A strict-correlation bound on the ground state of three electrons hopping on 7 sites of a honeycomb lattice

A finite lattice model has three spin-polarized electrons, at most one per site. Along two unit vectors at 60°, the sites are A (0,0), B (2,0), C (3,0), D (0,1), E (1,1), F (1,2), G (0,3):

  A   B C
   D E
      F
     G

The Coulomb pair energy 100/r is rounded to w = 100, 58, 50, 38, 33 at squared distances r² = 1, 3, 4, 7, 9. An attraction −w to each of B, F and G (−140 on the site itself) gives the rounded site energies v = A −121, B −236, C −183, D −166, E −258, F −298, G −278. With n_i counting the particles on site i, the Hamiltonian is Ĥ = T + Σ v_i n_i + W, where W is the total repulsion and T hops with amplitude −t = −15 along the bonds AD, BC, BE, DE, EF, FG. E₀ is its lowest eigenvalue.

Bounds are rounded outwards (lower ones down, upper ones up). Gaps come from the printed numbers.

The pair energies are
   B   C   D   E   F   G
A 50  33 100  58  38  33
B    100  58 100  58  38
C         38  58  50  33
D            100  58  50
E                100  58
F                    100

Upper bounds. Without hopping, the best configuration (list of occupied sites) is BFG, with repulsion 58 + 38 + 100 = 196 and site energy −812, so E₀ ≤ −616. A trial vector from diagonalizing 35 states gives E₀ ≤ −630.70, with ⟨n⟩ = A 0.0001, B 0.83, C 0.11, D 0.01, E 0.19, F 0.87, G 0.99. Gaps are relative to the 14.70 that hopping gains.

Lower bounds. For any potential u, Ĥ = (T + Σ (v_i + u_i) n_i) + (W − Σ u_i n_i). The first part describes free fermions, and is at least the sum of its lowest filled levels, which are rounded down here. The second is classical, and is at least its minimum over the 35 configurations.
1. Take u = 0. The filled levels sum to −309.84 − 273.88 − 261.06 = −844.78. The classical minimum is 99, at ACG. So E₀ ≥ −745.78 (gap 783%).
2. Take u = −v, which leaves bare hopping. The filled levels sum to −30.00 − 15.00 − 15.00 = −60.00. The classical minimum is 196 − 812 = −616, at BFG. So E₀ ≥ −676.00 (gap 308%).
3. Take the mean field of the trial occupations, Σ_{j≠i} w_ij ⟨n_j⟩, rounded and shifted: u = (4, 0, 52, 52, 116, 53, 15). The filled levels sum to −271.96 − 241.49 − 237.07 = −750.52. The classical minimum is 149 − 183 = −34, at CEG. So E₀ ≥ −784.52 (gap 1046%).
4. Maximize over u, which is Kohn–Sham theory with the strictly correlated functional, and round: u = (0, 41, 8, 40, 103, 117, 62). The filled levels sum to −222.09 − 207.05 − 182.31 = −611.45. The classical minimum is 196 − 220 = −24, at AEF (tied with BDF, BFG, CEG and EFG). So E₀ ≥ −635.45 (gap 32%).

Before u is rounded, mixtures of the free ground states and of the classical minima share one density, A 0.0009, B 0.75, C 0.25, D 0.02, E 0.25, F 0.75, G 0.98 (uncertified). The determinant of the filled levels is itself a trial state, with energy at most −626.8. The gap of 4.75 has two sources: the trial vector lies 1.56 above step 4's sum of levels and 3.19 above its classical minimum. Eight of the vector's likeliest configurations are
configuration | repulsion W | Σu | W − Σu above its minimum | probability
BFG | 58 + 38 + 100 = 196 | 220 | 0 | 0.726
BEG | 100 + 38 + 58 = 196 | 206 | 14 | 0.097
CFG | 50 + 33 + 100 = 183 | 187 | 20 | 0.078
EFG | 100 + 58 + 100 = 258 | 282 | 0 | 0.060
CEG | 58 + 33 + 58 = 149 | 173 | 0 | 0.028
BDG | 58 + 38 + 50 = 146 | 143 | 27 | 0.0033
BEF | 100 + 58 + 100 = 258 | 261 | 21 | 0.0032
DFG | 58 + 50 + 100 = 208 | 219 | 13 | 0.0015

Changing the hopping, with u optimized anew and each gap relative to that hopping's gain:
t | E₀ ≥, with u = 0 | E₀ ≥, best u | E₀ ≤ | gap
2 | −735.3 | −616.444 | −616.298 | 49%
5 | −736.4 | −618.67 | −617.83 | 46%
15 | −745.8 | −635.45 | −630.70 | 32%
20 | −752.8 | −647.12 | −640.40 | 28%
50 | −818.0 | −739.00 | −726.31 | 12%
200 | −1377.4 | −1319.20 | −1305.83 | 1.9%